H₆⁵⁺ as an even chain of six: a lower bound from the local energy of a combination of Slater functions

An electron moves around these fixed nuclei, with positions (x, y, z) in bohr:
  1: charge 1 at (0, 0, −9)
  2: charge 1 at (0, 0, −5.4)
  3: charge 1 at (0, 0, −1.8)
  4: charge 1 at (0, 0, 1.8)
  5: charge 1 at (0, 0, 5.4)
  6: charge 1 at (0, 0, 9)
E is the ground-state energy. In atomic units, without the constant repulsion between the nuclei, H = −∇²/2 + V, where V is the sum over the nuclei of −(charge)/(distance from the nucleus). Write Δ for ∇².
A variational calculation with many Gaussians gives E ≈ −1.4792 (computed). The task is to prove a lower bound without a basis set.

Terms that are alike share a coefficient, and are written as sums:
  Σ is over all the nuclei
  Σ_B is over nuclei 2 and 5
  Σ_C is over nuclei 3 and 4
  Σ_K is over the pairs (1, 2) and (6, 5), 3.6 apart
  Σ_L is over the pairs (2, 3) and (5, 4), 3.6 apart
  Σ_M is over the pair (3, 4), 3.6 apart
Inside a sum, a is the electron's distance from the first nucleus and b from the second. So |∇a| = 1 and Δa = 2/a, and c = ∇a·∇b is the cosine of the angle between the directions to the two nuclei. Also r² = x² + y² + z².

For a positive function P, which may have cusps but no kink across a surface, the local energy of φ = P is
  W = Hφ/φ = V − ΔP/(2P).
For any state ψ, integration by parts gives ⟨ψ|H − W|ψ⟩ = ∫|∇ψ − ψ∇φ/φ|²/2 ≥ 0, so E ≥ inf W (Barta's inequality). If P is a linear combination of fixed functions, W ≥ a given bound is one linear constraint on the coefficients for each point, so the best bound comes from linear programs, and needs no integrals. Only a few constraints are active. Adding a multiple of f to P changes W at the rate ((V − W)f − Δf/2)/P. The sum of these rates, weighted by the active constraints' Lagrange multipliers, is the rate at which the best bound starts to change, so it gives the coefficient's sign. The exception is an f that outgrows P far away, as a negative coefficient would then make P negative. Limits are for ε → 0⁺. Where W diverges, the constraint is that its leading coefficient is not negative, and the rates are those of that coefficient. The rates use the printed coefficients. Multipliers and optimized values are only computed. The multipliers add up to 1, apart from those where W diverges, and negligible ones are left out. “Proved” means that P > 0 and W ≥ the bound were verified for all configurations by interval arithmetic on boxes, with 1/r as a coordinate far away, and with each pole bounded through its coefficient. Proved bounds are rounded down, and the gaps and their percentages come from the bounds and E as printed.

Far away, W tends to −k²/2 if P falls off as exp(−kr), so the bound can only approach E if k ≤ √(−2E) ≈ 1.72. Start with equal orbitals on all the nuclei, P = Σ(exp(−1.4a)). At a nucleus, W has a pole with coefficient 1.4/P minus the charge. For one nucleus of each kind:
  nucleus 1: P ≈ 1.007, coefficient 0.390
  nucleus 2: P ≈ 1.013, coefficient 0.382
  nucleus 3: P ≈ 1.013, coefficient 0.382
No pole is negative, and E ≥ −1.91 is proved, which leaves a gap of 0.43 to the computed E. W is lowest at (0, 0, 0), 1.8 from nuclei 3 and 4, which is constraint (1).

Each new term comes from a scan of simple ones, with exponents and constants sized from the variational calculation. Every candidate in turn is added, with all the coefficients roughly optimized, and is set aside if that fails or makes them very large. One of the rest is picked by how close its bound comes to the computed E, with a penalty for a long formula. The other candidates shown are sampled afterwards, favouring those that gain, but leaving out any that beat it or nearly tie. Pairs of the candidates shown are tried too, though some may be skipped. A pair is kept only if it looks clearly better than those tried that include the term picked and have no tiny coefficient. The search also tries dropping a term that it added earlier. These tries are reported only when they are adopted.

Round 1. About 100 candidates are tried for a term βf, including these:
  f = Σ_K(exp(−1.4a − 0.7b)), Δf = Σ_K((−2.8/a − 1.4/b + 2.45 + 1.96c) exp(−1.4a − 0.7b)).
  f = Σ_L((a − b) exp(−1.4a)), Δf = Σ_L((2/a − 2/b − 5.6 + 2.8b/a + 1.96a − 1.96b + 2.8c) exp(−1.4a)).
  f = Σ_C(a² exp(−2a)), Δf = Σ_C((6 − 12a + 4a²) exp(−2a)).
  f = exp(−1.4√(5 + r²)), Δf = (1.96r²/(5 + r²) + 1.4r²/((5 + r²)√(5 + r²)) − 4.2/√(5 + r²)) exp(−1.4√(5 + r²)).
  f = Σ_L(ab exp(−0.7a − 0.7b)), Δf = Σ_L((2a/b + 2b/a − 1.4a(2 + c) − 1.4b(2 + c) + 2c + 0.98ab(1 + c)) exp(−0.7a − 0.7b)). It outgrows P far away, so β ≥ 0.
  f = exp(−1.4√(2 + r²)), Δf = (1.96r²/(2 + r²) + 1.4r²/((2 + r²)√(2 + r²)) − 4.2/√(2 + r²)) exp(−1.4√(2 + r²)).
With all the coefficients optimized again:
  f | rate at (1) | best β | bound
  Σ_K(exp(−1.4a − 0.7b)) | −0.0000016 | no gain (meaning under about 1% of what is left to gain)
  Σ_L((a − b) exp(−1.4a)) | −0.0095 | no gain
  Σ_C(a² exp(−2a)) | 0.67 | 0.78 | −1.76
  exp(−1.4√(5 + r²)) | 0.31 | 0.10 | −1.88
  Σ_L(ab exp(−0.7a − 0.7b)) | 0.26 | 0.78 | −1.78
  exp(−1.4√(2 + r²)) | 1.4 | 0.022 | −1.88
Keep Σ_C(a² exp(−2a)), so that P = Σ(exp(−1.4a)) + β Σ_C(a² exp(−2a)).
With β = 0.7, E ≥ −1.77 is proved, which leaves a gap of 0.29.

Round 2. About 100 candidates are tried for a term γf, including these:
  f = Σ_K((a + b) exp(−0.7a − 0.7b)), Δf = Σ_K((2/a − 1.4(a + b)/a + 2/b − 1.4(a + b)/b − 2.8(1 + c) + 0.98(1 + c)(a + b)) exp(−0.7a − 0.7b)). It outgrows P far away, so γ ≥ 0.
  f = Σ_K(a exp(−1.4b)), Δf = Σ_K((2/a − 2.8a/b + 1.96a − 2.8c) exp(−1.4b)). It outgrows P far away, so γ ≥ 0.
  f = Σ_B(a² exp(−1.4a)), Δf = Σ_B((6 − 8.4a + 1.96a²) exp(−1.4a)). It outgrows P far away, so γ ≥ 0.
  f = Σ_B(a exp(−1.4a)), Δf = Σ_B((2/a − 5.6 + 1.96a) exp(−1.4a)). It outgrows P far away, so γ ≥ 0.
With all the coefficients optimized again:
  f | best γ | bound
  Σ_K((a + b) exp(−0.7a − 0.7b)) | no gain
  Σ_K(a exp(−1.4b)) | 0.0042 | −1.761
  Σ_B(a² exp(−1.4a)) | 0.20 | −1.665
  Σ_B(a exp(−1.4a)) | 0.38 | −1.671
Keep Σ_B(a² exp(−1.4a)), so that P = Σ(exp(−1.4a)) + β Σ_C(a² exp(−2a)) + γ Σ_B(a² exp(−1.4a)).
With γ = 0.2 and β = 0.63, E ≥ −1.667 is proved, which leaves a gap of 0.19.
At the optimum, the active constraints are:
  (1) (0, 0, 0), 1.8 from nuclei 3 and 4: multiplier 0.65
  (2) (0, 0, 4.15), 1.3 from nucleus 5: multiplier 0.18
  (3) (0, 0, 1.4), 0.40 from nucleus 4: multiplier 0.17

Round 3. About 100 candidates are tried for a term δf, including these:
  f = Σ_K(ab exp(−0.7a − 0.7b)), Δf = Σ_K((2a/b + 2b/a − 1.4a(2 + c) − 1.4b(2 + c) + 2c + 0.98ab(1 + c)) exp(−0.7a − 0.7b)).
  f = Σ_M((a − b)² exp(−0.7a − 0.7b)), Δf = Σ_M((4(a − b)/a − 1.4(a − b)²/a − 4(a − b)/b − 1.4(a − b)²/b + 4(1 − c) + 0.98(1 + c)(a − b)²) exp(−0.7a − 0.7b)).
  f = Σ_M(exp(−1.12a − 0.28b) + exp(−0.28a − 1.12b)), Δf = Σ_M((−2.24/a − 0.56/b + 0.0784(17 + 8c)) exp(−1.12a − 0.28b) + (−0.56/a − 2.24/b + 0.0784(17 + 8c)) exp(−0.28a − 1.12b)).
  f = Σ_C(a exp(−2a)), Δf = Σ_C((2/a − 8 + 4a) exp(−2a)).
  f = Σ_C(a exp(−4a)), Δf = Σ_C((2/a − 16 + 16a) exp(−4a)).
With all the coefficients optimized again:
  f | rates at (1), (2), (3) | weighted sum | best δ | bound
  Σ_K(ab exp(−0.7a − 0.7b)) | −0.00673, 0.0485, −0.0300 | −0.00074 | no gain
  Σ_M((a − b)² exp(−0.7a − 0.7b)) | −1.2, −0.070, 1.2 | −0.59 | −0.18 | −1.634
  Σ_M(exp(−1.12a − 0.28b) + exp(−0.28a − 1.12b)) | 0.22, −0.028, 0.26 | 0.18 | 0.33 | −1.655
  Σ_C(a exp(−2a)) | −0.043, −0.043, −0.029 | −0.041 | −0.10 | −1.663
  Σ_C(a exp(−4a)) | −0.038, −0.0032, 0.49 | 0.058 | 0.095 | −1.661
Keep Σ_M((a − b)² exp(−0.7a − 0.7b)), so that P = Σ(exp(−1.4a)) + β Σ_C(a² exp(−2a)) + γ Σ_B(a² exp(−1.4a)) + δ Σ_M((a − b)² exp(−0.7a − 0.7b)).
With δ = −0.18, γ = 0.26 and β = 0.27, E ≥ −1.635 is proved, which leaves a gap of 0.16.
At the optimum, the active constraints are:
  (1) (0, 0, 4.46), 0.94 from nucleus 5: multiplier 0.6
  (2) (0, 0, 3.5), 1.7 from nucleus 4: multiplier 0.31
  (3) (0, 0, 1.15), 0.65 from nucleus 4: multiplier 0.09

Round 4. So far k = 1.4. Try other values in P = Σ(exp(−ka)) + β Σ_C(a² exp(−2a)) + γ Σ_B(a² exp(−ka)) + δ Σ_M((a − b)² exp(−0.5ka − 0.5kb)), optimizing the coefficients for each:
  k = 1.2: −1.623
  k = 1.3: −1.628
  k = 1.4: −1.634
  k = 1.6: −1.724
  k = 1.7: −1.791
Keep k = 1.2, so that P = Σ(exp(−1.2a)) + β Σ_C(a² exp(−2a)) + γ Σ_B(a² exp(−1.2a)) + δ Σ_M((a − b)² exp(−0.6a − 0.6b)).
With δ = −0.1, γ = 0.16 and β = 0.16, E ≥ −1.624 is proved, which leaves a gap of 0.14.
At the optimum, the active constraints are:
  (1) (0, 0, 3.6), 1.8 from nuclei 4 and 5: multiplier 0.55
  (2) (0, 0, 4.5), 0.90 from nucleus 5: multiplier 0.38
  (3) (0, 0, 1.3), 0.50 from nucleus 4: multiplier 0.07

Round 5. About 100 candidates are tried for a term ηf, including these:
  f = Σ_K(a² exp(−1.2b)), Δf = Σ_K((6 − 2.4a²/b + 1.44a² − 4.8ac) exp(−1.2b)).
  f = Σ_L(ab exp(−2a − 2b)), Δf = Σ_L((2a/b + 2b/a − 8a − 8b + 2c + 8ab − 4ac − 4bc + 8abc) exp(−2a − 2b)).
  f = Σ_K((a − b)² exp(−0.6a − 0.6b)), Δf = Σ_K((4(a − b)/a − 1.2(a − b)²/a − 4(a − b)/b − 1.2(a − b)²/b + 4(1 − c) + 0.72(1 + c)(a − b)²) exp(−0.6a − 0.6b)).
  f = Σ_K(exp(−1.2a)/(1 + b)), Δf = Σ_K((−2.4/(a(1 + b)) + 1.44/(1 + b) − 2/(b(1 + b)²) + 2.4c/(1 + b)² + 2/(1 + b)³) exp(−1.2a)).
  f = Σ_L(exp(−1.2a)/(1 + b)), Δf = Σ_L((−2.4/(a(1 + b)) + 1.44/(1 + b) − 2/(b(1 + b)²) + 2.4c/(1 + b)² + 2/(1 + b)³) exp(−1.2a)).
  f = Σ_L((a − b) exp(−1.2a)), Δf = Σ_L((2/a − 2/b − 4.8 + 2.4b/a + 1.44a − 1.44b + 2.4c) exp(−1.2a)).
With all the coefficients optimized again:
  f | rates at (1), (2), (3) | weighted sum | best η | bound
  Σ_K(a² exp(−1.2b)) | 2.8, 9.4, −1.3 | 5.0 | 0.0032 | −1.610
  Σ_L(ab exp(−2a − 2b)) | 0.016, 0.0067, −0.00015 | 0.011 | 7.0 | −1.575
  Σ_K((a − b)² exp(−0.6a − 0.6b)) | −0.070, 0.19, −0.037 | 0.031 | 0.069 | −1.622
  Σ_K(exp(−1.2a)/(1 + b)) | −0.0017, −0.0066, −0.000076 | −0.0034 | −1.2 | −1.619
  Σ_L(exp(−1.2a)/(1 + b)) | 0.056, 0.12, −0.015 | 0.075 | 1.6 | −1.589
  Σ_L((a − b) exp(−1.2a)) | 0.95, 1.0, −0.065 | 0.90 | 0.058 | −1.598
Keep Σ_L(ab exp(−2a − 2b)), so that P = Σ(exp(−1.2a)) + β Σ_C(a² exp(−2a)) + γ Σ_B(a² exp(−1.2a)) + δ Σ_M((a − b)² exp(−0.6a − 0.6b)) + η Σ_L(ab exp(−2a − 2b)).
With η = 7, δ = −0.08, γ = 0.054 and β = 0.17, E ≥ −1.577 is proved, which leaves a gap of 0.098.
At the optimum, the active constraints are:
  (1) (0, 0, 1.014), 0.79 from nucleus 4: multiplier 0.63
  (2) (0, 0, 7.1), 1.7 from nucleus 5: multiplier 0.2
  (3) (0, 0, 0), 1.8 from nuclei 3 and 4: multiplier 0.11
  (4) (0.9, 0, 3.6), 2.0 from nuclei 4 and 5: multiplier 0.06

Round 6. About 100 candidates are tried for a term ζf, including these:
  f = Σ_L((b − a) exp(−1.2b)), Δf = Σ_L((−2/a + 2/b − 4.8 + 2.4a/b − 1.44a + 1.44b + 2.4c) exp(−1.2b)).
  f = Σ_C(a exp(−1.2a)), Δf = Σ_C((2/a − 4.8 + 1.44a) exp(−1.2a)).
  f = Σ_M(exp(−a − b)), Δf = Σ_M((−2/a − 2/b + 2 + 2c) exp(−a − b)).
  f = Σ_L(exp(−0.6a − 0.6b)/(a + b)), Δf = Σ_L((−1.2/(a(a + b)) − 1.2/(b(a + b)) + 0.72(1 + c)/(a + b) − 2/(a(a + b)²) − 2/(b(a + b)²) + 2.4(1 + c)/(a + b)² + 4(1 + c)/(a + b)³) exp(−0.6a − 0.6b)).
  f = Σ_K(exp(−0.6a − 0.6b)), Δf = Σ_K((−1.2/a − 1.2/b + 0.72(1 + c)) exp(−0.6a − 0.6b)).
  f = exp(−2√(5 + r²)), Δf = (4r²/(5 + r²) + 2r²/((5 + r²)√(5 + r²)) − 6/√(5 + r²)) exp(−2√(5 + r²)).
With all the coefficients optimized again:
  f | rates at (1), (2), (3), (4) | weighted sum | best ζ | bound
  Σ_L((b − a) exp(−1.2b)) | −1.2, −0.0087, 0.24, 0.82 | −0.68 | −0.034 | −1.556
  Σ_C(a exp(−1.2a)) | −0.11, −0.011, 0.27, 0.20 | −0.030 | −0.11 | −1.573
  Σ_M(exp(−a − b)) | 0.062, −0.0000045, 0.10, −0.0033 | 0.050 | 0.89 | −1.547
  Σ_L(exp(−0.6a − 0.6b)/(a + b)) | −0.018, −0.0046, −0.0098, 0.058 | −0.0099 | −0.94 | −1.570
  Σ_K(exp(−0.6a − 0.6b)) | −0.0018, 0.31, −0.00088, −0.014 | 0.060 | 0.030 | −1.574
  exp(−2√(5 + r²)) | 0.0026, −0.0000020, 0.052, −0.00075 | 0.0073 | 6.9 | −1.549
Keep Σ_M(exp(−a − b)), so that P = Σ(exp(−1.2a)) + β Σ_C(a² exp(−2a)) + γ Σ_B(a² exp(−1.2a)) + δ Σ_M((a − b)² exp(−0.6a − 0.6b)) + η Σ_L(ab exp(−2a − 2b)) + ζ Σ_M(exp(−a − b)).
With ζ = 0.9, η = 8, δ = −0.09, γ = 0.12 and β = 0.12, E ≥ −1.549 is proved, which leaves a gap of 0.070.
At the optimum, the active constraints are:
  (1) (0, 0, 6.6), 1.2 from nucleus 5: multiplier 0.924
  (2) (0.9, 0, 3.15), 1.6 from nucleus 4: multiplier 0.05
  (3) (0, 0, 4.6), 0.80 from nucleus 5: multiplier 0.01
  (4) (0.35, 0, 1.27), 0.64 from nucleus 4: multiplier 0.01
  (5) (0, 0, 2.36), 0.56 from nucleus 4: multiplier 0.006

Round 7. About 100 candidates are tried for a term κf, including these:
  f = Σ_M(b² exp(−1.2a) + a² exp(−1.2b)), Δf = Σ_M((6 − 2.4b²/a + 1.44b² − 4.8bc) exp(−1.2a) + (6 − 2.4a²/b + 1.44a² − 4.8ac) exp(−1.2b)).
  f = Σ_K(a exp(−1.2b)), Δf = Σ_K((2/a − 2.4a/b + 1.44a − 2.4c) exp(−1.2b)).
  f = Σ_L((a + b)² exp(−0.6a − 0.6b)), Δf = Σ_L((4(a + b)/a − 1.2(a + b)²/a + 4(a + b)/b − 1.2(a + b)²/b + 4(1 + c) − 4.8(1 + c)(a + b) + 0.72(1 + c)(a + b)²) exp(−0.6a − 0.6b)).
  f = Σ_K(exp(−0.6a − 0.6b)).
With all the coefficients optimized again:
  f | rates at (1), (2), (3), (4), (5) | weighted sum | best κ | bound
  Σ_M(b² exp(−1.2a) + a² exp(−1.2b)) | −0.27, 4.3, −1.9, −6.7, 11 | −0.054 | no gain
  Σ_K(a exp(−1.2b)) | −0.96, −0.14, 1.4, −0.15, −0.44 | −0.88 | −0.014 | −1.538
  Σ_L((a + b)² exp(−0.6a − 0.6b)) | 0.20, 0.59, −1.8, −2.0, −3.3 | 0.16 | no gain
  Σ_K(exp(−0.6a − 0.6b)) | 0.20, −0.011, −0.043, −0.0025, −0.0091 | 0.18 | 0.051 | −1.540
Keep Σ_K(a exp(−1.2b)), so that P = Σ(exp(−1.2a)) + β Σ_C(a² exp(−2a)) + γ Σ_B(a² exp(−1.2a)) + δ Σ_M((a − b)² exp(−0.6a − 0.6b)) + η Σ_L(ab exp(−2a − 2b)) + ζ Σ_M(exp(−a − b)) + κ Σ_K(a exp(−1.2b)).
With κ = −0.014, ζ = 0.8, η = 14, δ = −0.08, γ = 0.105 and β = 0.13, E ≥ −1.54 is proved, which leaves a gap of 0.061.
At the optimum, the active constraints are:
  (1) (1.26, 0, 3.09), 1.8 from nucleus 4: multiplier 0.49
  (2) (0, 0, 4.76), 0.64 from nucleus 5: multiplier 0.12
  (3) (0, 0, 6.9), 1.5 from nucleus 5: multiplier 0.11
  (4) (0, 0, 2.22), 0.42 from nucleus 4: multiplier 0.11
  (5) (0.36, 0, 1.15), 0.74 from nucleus 4: multiplier 0.1
  (6) (1.3, 0, 0), 2.2 from nuclei 3 and 4: multiplier 0.07

Round 8. About 100 candidates are tried for a term νf, including these:
  f = Σ_K(ab exp(−0.6a − 0.6b)), Δf = Σ_K((2a/b + 2b/a − 1.2a(2 + c) − 1.2b(2 + c) + 2c + 0.72ab(1 + c)) exp(−0.6a − 0.6b)).
  f = Σ_K((a + b)² exp(−0.6a − 0.6b)), Δf = Σ_K((4(a + b)/a − 1.2(a + b)²/a + 4(a + b)/b − 1.2(a + b)²/b + 4(1 + c) − 4.8(1 + c)(a + b) + 0.72(1 + c)(a + b)²) exp(−0.6a − 0.6b)).
  f = Σ_L(exp(−0.96a − 0.24b)), Δf = Σ_L((−1.92/a − 0.48/b + 0.0576(17 + 8c)) exp(−0.96a − 0.24b)).
  f = Σ_L((a² − b²) exp(−2a)), Δf = Σ_L((−12a + 4b²/a + 4a² − 4b² + 8bc) exp(−2a)).
With all the coefficients optimized again:
  f | rates at (1), (2), (3), (4), (5), (6) | weighted sum | best ν | bound
  Σ_K(ab exp(−0.6a − 0.6b)) | 0.032, −0.36, 0.35, −0.17, −0.054, −0.018 | −0.014 | no gain
  Σ_K((a + b)² exp(−0.6a − 0.6b)) | 0.058, −1.2, −0.041, −0.78, −0.24, −0.082 | −0.24 | −0.0032 | −1.538
  Σ_L(exp(−0.96a − 0.24b)) | 0.031, 0.21, −0.023, −0.081, −0.030, −0.012 | 0.025 | 1.4 | −1.524
  Σ_L((a² − b²) exp(−2a)) | 0.22, 6.9, 0.50, −0.047, −0.012, −0.0046 | 0.98 | 0.0052 | −1.536
Keep Σ_L(exp(−0.96a − 0.24b)), so that P = Σ(exp(−1.2a)) + β Σ_C(a² exp(−2a)) + γ Σ_B(a² exp(−1.2a)) + δ Σ_M((a − b)² exp(−0.6a − 0.6b)) + η Σ_L(ab exp(−2a − 2b)) + ζ Σ_M(exp(−a − b)) + κ Σ_K(a exp(−1.2b)) + ν Σ_L(exp(−0.96a − 0.24b)).
With ν = 1.4, κ = −0.2, ζ = 1.5, η = 2, δ = −0.094, γ = 0.007 and β = 0.12, E ≥ −1.526 is proved, which leaves a gap of 0.047.

In all, P = Σ(exp(−1.2a)) + 0.12 Σ_C(a² exp(−2a)) + 0.007 Σ_B(a² exp(−1.2a)) − 0.094 Σ_M((a − b)² exp(−0.6a − 0.6b)) + 2 Σ_L(ab exp(−2a − 2b)) + 1.5 Σ_M(exp(−a − b)) − 0.2 Σ_K(a exp(−1.2b)) + 1.4 Σ_L(exp(−0.96a − 0.24b))
gives E ≥ −1.526. The gap is 3.2% of the binding energy, −E.